Bounding H² instead of H: the Majorana–Hubbard model on a graph of six sites and seven bonds

The γᵢ are Hermitian, with γᵢγⱼ + γⱼγᵢ = 2δᵢⱼ, and act on 8 states, of both fermion parities. A string is a Hermitian product such as iγ₁γ₂, and squares to 1. Enclose the lowest eigenvalue E₀ of
  H = −iγ₁γ₂ + 3iγ₁γ₃ + 3iγ₂γ₄ + 3iγ₃γ₄ − iγ₃γ₅ − iγ₄γ₅ − iγ₄γ₆ − γ₁γ₂γ₃γ₄

Bounds are rounded outwards (lower ones down, upper ones up). Percentages come from the rounded numbers as printed.

A sum Σ aP of mutually anticommuting strings squares to Σ a², so it is at least −√(Σ a²). Splitting the terms into such groups,
  −iγ₁γ₂ + 3iγ₁γ₃ ≥ −√(1 + 9) = −√10
  3iγ₂γ₄ + 3iγ₃γ₄ − iγ₄γ₅ − iγ₄γ₆ ≥ −√(9 + 9 + 1 + 1) = −2√5
  −γ₁γ₂γ₃γ₄ − iγ₃γ₅ ≥ −√(1 + 1) = −√2
and E₀ ≥ −√2 − 2√5 − √10 ≥ −9.0487.

In H², only commuting pairs leave cross terms:
  2(−iγ₁γ₂)(3iγ₃γ₄) = 6γ₁γ₂γ₃γ₄
  2(−iγ₁γ₂)(−iγ₃γ₅) = −2γ₁γ₂γ₃γ₅
  2(−iγ₁γ₂)(−iγ₄γ₅) = −2γ₁γ₂γ₄γ₅
  2(−iγ₁γ₂)(−iγ₄γ₆) = −2γ₁γ₂γ₄γ₆
  2(−iγ₁γ₂)(−γ₁γ₂γ₃γ₄) = −2iγ₃γ₄
  2(3iγ₁γ₃)(3iγ₂γ₄) = 18γ₁γ₂γ₃γ₄
  2(3iγ₁γ₃)(−iγ₄γ₅) = 6γ₁γ₃γ₄γ₅
  2(3iγ₁γ₃)(−iγ₄γ₆) = 6γ₁γ₃γ₄γ₆
  2(3iγ₁γ₃)(−γ₁γ₂γ₃γ₄) = −6iγ₂γ₄
  2(3iγ₂γ₄)(−iγ₃γ₅) = −6γ₂γ₃γ₄γ₅
  2(3iγ₂γ₄)(−γ₁γ₂γ₃γ₄) = −6iγ₁γ₃
  2(3iγ₃γ₄)(−γ₁γ₂γ₃γ₄) = 6iγ₁γ₂
  2(−iγ₃γ₅)(−iγ₄γ₆) = 2γ₃γ₄γ₅γ₆
So H² = 32 + 24γ₁γ₂γ₃γ₄ − 2γ₁γ₂γ₃γ₅ − 2γ₁γ₂γ₄γ₅ − 2γ₁γ₂γ₄γ₆ − 2iγ₃γ₄ + 6γ₁γ₃γ₄γ₅ + 6γ₁γ₃γ₄γ₆ − 6iγ₂γ₄ − 6γ₂γ₃γ₄γ₅ − 6iγ₁γ₃ + 6iγ₁γ₂ + 2γ₃γ₄γ₅γ₆.

Grouping again,
  6iγ₁γ₂ − 6iγ₂γ₄ + 6γ₁γ₃γ₄γ₆ ≤ √(36 + 36 + 36) = 6√3
  −6iγ₁γ₃ − 2iγ₃γ₄ − 2γ₁γ₂γ₄γ₆ ≤ √(36 + 4 + 4) = 2√11
  24γ₁γ₂γ₃γ₄ − 2γ₁γ₂γ₃γ₅ − 2γ₁γ₂γ₄γ₅ + 6γ₁γ₃γ₄γ₅ − 6γ₂γ₃γ₄γ₅ ≤ √(576 + 4 + 4 + 36 + 36) = 4√41
  2γ₃γ₄γ₅γ₆ ≤ 2
Thus H² ≤ 34 + 6√3 + 2√11 + 4√41 and E₀ ≥ −8.7544.

For an upper bound, start from the uniform mixture with iγ₁γ₂ = 1, iγ₃γ₄ = −1. With c = cos θ and s = sin θ, U = exp(iθG/2) has U†PU = cP + i·sPG if P anticommutes with G. Apply U in turn for
  G = iγ₁γ₄, c₁ = 3/5, s₁ = 4/5
  G = γ₁γ₂γ₃γ₆, c₂ = 40/41, s₂ = −9/41
  G = γ₁γ₂γ₃γ₅, c₃ = 40/41, s₃ = −9/41
Only products of the fixed strings have nonzero means in the starting state, so ⟨iγ₁γ₂⟩ = c₁ = 3/5, ⟨iγ₁γ₃⟩ = −s₁ = −4/5, ⟨iγ₂γ₄⟩ = −s₁c₂c₃ = −1280/1681, ⟨iγ₃γ₄⟩ = −c₁c₂c₃ = −960/1681, ⟨iγ₃γ₅⟩ = 0, ⟨iγ₄γ₅⟩ = −c₂s₃ = 360/1681, ⟨iγ₄γ₆⟩ = −s₂ = 9/41, ⟨γ₁γ₂γ₃γ₄⟩ = c₂c₃ = 1600/1681. This gives ⟨H⟩ = −3/5 + 3·(−4/5) + 3·(−1280/1681) + 3·(−960/1681) − 360/1681 − 9/41 − 1600/1681 ≤ −8.3831.

Hence −8.7544 ≤ E₀ ≤ −8.3831, a gap of 4.4% of the trial energy's depth below the spectrum's mean (at 0). Numerically (uncertified) E₀ ≈ −8.5773, so the upper bound has 52% of the slack.